Weighted clusters for the spin-1/2 Heisenberg model on a six-coordinated tetragonal net, J = (−1, 0.4)

Spins 1/2 sit on an infinite six-coordinated tetragonal net. Its 3D cell has eight sites (A1 to A8), and A7(0,−1,−1) is A7 shifted by (0,−1,−1) cells. Each cell's 24 bonds form two symmetry classes:
class 1, J₁ = −1: A1–A5, A1–A7(0,−1,−1), A2–A3, A2–A8(−1,0,1), A3–A6(−1,0,2), A4–A5(0,1,0), A4–A7, A6–A8 (making chains)
class 2, J₂ = 0.4: A1–A2, A1–A2(0,0,−1), A1–A6, A1–A6(0,0,1), A2–A4, A2–A4(0,0,1), A3–A5, A3–A5(0,0,1), A3–A7(−1,−1,0), A3–A7(−1,−1,1), A4–A6, A4–A6(0,0,1), A5–A8(−1,−1,0), A5–A8(−1,−1,1), A7–A8, A7–A8(0,0,1) (making one-dimensional strands)
H = Σ J Sᵢ·Sⱼ counts each bond once, with ħ = 1. Bound the ground-state energy per site, e.

Bounds are rounded outwards (lower ones down, upper ones up), and a tiny safety margin can shift even round values. Unless stated otherwise, gaps and percentages come from the printed numbers.

Let c₁, c₂ be the means of ⟨S·S⟩ over each class. Then e = −c₁ + 0.8 c₂. Adding angular momenta shows −c₁ ≥ −1/4 on a bond and 4c₂ ≥ −3/2 on a four-arm star (A1, A2, A6, A2(0,0,−1), A6(0,0,1)). Multiplying by 1 and 0.2 and summing gives e ≥ −0.5500.

Any state bounds e from above. These repeat a unit along the given cell vectors, perhaps with commuting or disjoint gates on top, so that interval arithmetic can evaluate them on the infinite lattice.
optimized unit | repeated by | e ≤
eight unentangled spins | (1,0,0) (0,1,0) (0,0,1) | −0.45 + 10⁻⁶
eight spins with 24 commuting gates exp(−iθSᶻSᶻ), one a bond, in local axes | (1,0,0) (0,1,0) (0,0,1) | −0.4743
two 12-site clusters | (1,0,0) (0,1,0) (0,0,3) | −0.4709
one 16-site cluster joined by three 4-site gates | (1,0,0) (0,1,0) (0,0,2) | −0.4761

For Anderson's cluster bound, spread one cell's total couplings, −8 for c₁ and 6.4 for c₂, over the matching terms in a cluster, to make an operator W. Averaged over its symmetry copies, ⟨W⟩ = 8e in the ground state, so e ≥ λ/8 for its lowest eigenvalue λ. The weights can be tuned, and other terms added with weights that cancel over equivalent places, since neither changes that average. These are five of 46 clusters tried with tuned weights, each the best trade-off of bound and simplicity in its size range, except III, picked as a weaker contrast:
I, a class-2 bond with three of its ten neighbours: A1, A2, A6(0,0,1), A4, A5
II, A1 with four of its six neighbours and three further sites: A1, A2, A6, A4, A2(0,0,−1), A6(0,0,1), A3, A3(1,0,−2)
III, a class-2 square with four of its twelve neighbours: A1, A2, A4, A6(0,0,1), A3, A5(0,1,0), A8(0,0,1), A7(0,−1,−1)
IV, a class-2 square with six of its 14 neighbours and one further site: A1, A2, A4, A2(0,0,−1), A3(0,0,−1), A8(−1,0,1), A6(−1,0,1), A6, A6(0,0,1), A3, A8(−1,0,0)
V, a class-2 square with eight of its 14 neighbours and one further site: A1, A2, A4, A2(0,0,−1), A3(0,0,−1), A8(−1,0,1), A6(−1,0,1), A6, A6(0,0,1), A1(0,0,−1), A4(0,0,1), A3, A8(−1,0,0)

The table has certified lower bounds on e, with the number of free weights in brackets. The gap is from a row's best bound to the best trial state's energy, relative to that energy's magnitude, 0.4761.
cluster | sites | bonds by class | equal weights | tuned weights | added pair terms | added four-site terms | gap | seconds
I | 5 | 1+4 | −0.6004 | −0.5941 (3) | −0.5941 (4) | −0.5941 (5) | 25% | <0.1
II | 8 | 2+8 | −0.5316 | −0.5280 (3) | −0.5280 (5) | −0.5279 (14) | 11% | 0.2
III | 8 | 4+4 | −0.5750 | none free | none free | none free | 21% | <0.1
IV | 11 | 6+8 | −0.5305 | −0.5219 (5) | −0.5158 (12) | −0.5157 (42) | 8.3% | 0.9
V | 13 | 6+12 | −0.5315 | −0.5185 (7) | −0.5093 (19) | not run | 7.0% | 2
On V, tuned weights close 23% of the gap from −0.5315 and added pair terms 17%.

Number the sites of V from 1 to 13. Each row's terms share its weight evenly.
for | terms | equal weight | mean in a ground state of that W | tuned weight
c₁ | 2–6, 4–5 | −8/3 | 0.234 | −4
c₁ | 2–12, 4–13 | −8/3 | 0.239 | −3.6
c₁ | 5–7, 6–7 | −8/3 | 0.248 | −0.4
c₂ | 1–2, 3–4 | 16/15 | −0.319 | 1.8
c₂ | 1–4, 2–3 | 16/15 | −0.319 | 1.9
c₂ | 1–8, 3–9 | 16/15 | −0.356 | 0.9
c₂ | 1–9, 3–8 | 16/15 | −0.356 | 0.9
c₂ | 2–11, 4–10 | 16/15 | −0.372 | 0.7
c₂ | 8–10, 9–11 | 16/15 | −0.462 | 0.2
Equal weights let c₂ be −0.462 on 8–10 but −0.319 on the equivalent 1–4. Tuning gives these two terms the weights 0.10 and 0.95, and both means become −0.349 in a mixture of the tuned W's lowest states. For total Sᶻ = 1/2, 3/2, 5/2, 7/2, 9/2, W's lowest levels are −4.1483, −4.1483, −4.1483, −3.9378, −3.6715, and no other sector goes below the least of them. With these rounded weights, interval Cholesky factorization proves W ≥ −4.1483, so e ≥ −0.5186. The table's −0.5185 comes from a separate certificate, with the weights tuned to seven decimals.

That optimum still tells apart operators that the lattice makes equivalent. Added terms equalize the sets (a), (b) and (c) in turn, each the best of up to four tried, using four of the twelve further free weights.
set | added terms | mean just before its turn | weight
(a) | S·S on 2–7, 4–7 | 0.212 | −1.716
(a) | S·S on 5–6 | 0.244 | 0.066
(a) | S·S on 5–13, 6–12 | 0.250 | 1.65
(b) | S·S on 1–12, 3–13 | −0.256 | 0.27
(b) | S·S on 5–10, 6–11 | −0.355 | −0.27
(c) | S·S on 1–6, 3–5 | −0.268 | 0.252
(c) | S·S on 10–13, 11–12 | −0.362 | −0.252
The nine earlier weights are now −4.659, −3.983, 0.642, 1.737, 1.911, 0.884, 0.885, 0.862, 0.121. With this rounding, W ≥ −4.0851, so e ≥ −0.5107, a gain of 0.0079. With unrounded weights, the three steps bring 64%, 18% and 18% of the gain. The table's −0.5093 comes from a separate certificate, with all 19 free weights tuned to seven decimals.

The best lower bound is the table's entry for V with added pair terms, whose certificate isn't printed. So −0.5093 ≤ e ≤ −0.4761, which is 0.0261 to 0.0593 below the unentangled state's −0.45. Quantum Monte Carlo on 1024 sites at temperature 1/40 gives an uncertified −0.4808 ± 0.0001, 86% of the way from the lower bound to the upper.
uncertified mean | optimum of cluster V | best trial state | difference × coefficient in e
c₁ | 0.2405 | 0.2341 | 0.0064
c₂ | −0.3360 | −0.3026 | 0.0267
The last column adds up to 0.0331, which differs from cluster V's gap of 0.0332 owing to rounding.

Retuning cluster V, without added terms, at other values of J₂ gives these bounds, beside its uncertified means:
J₂ | e ≥ | c₁ | c₂
−0.2 | −0.3501 | 0.25 | 0.25
0 | −0.2501 | 0.25 | −0.02
0.2 | −0.3808 | 0.25 | −0.34
0.6 | −0.6592 | 0.23 | −0.35
0.8 | −0.8018 | 0.23 | −0.36
1.2 | −1.0903 | 0.22 | −0.36
Used as a trial state at another J₂, the original ground state has energy e + (2c₂)(J₂ − 0.4), which can't be below that row's bound. Since e ≤ −0.4761, J₂ = 1.2 gives c₂ ≥ (−1.0903 + 0.4761)/1.6 ≥ −0.384 and J₂ = 0 gives c₂ ≤ (−0.2501 + 0.4761)/(−0.8) ≤ −0.282.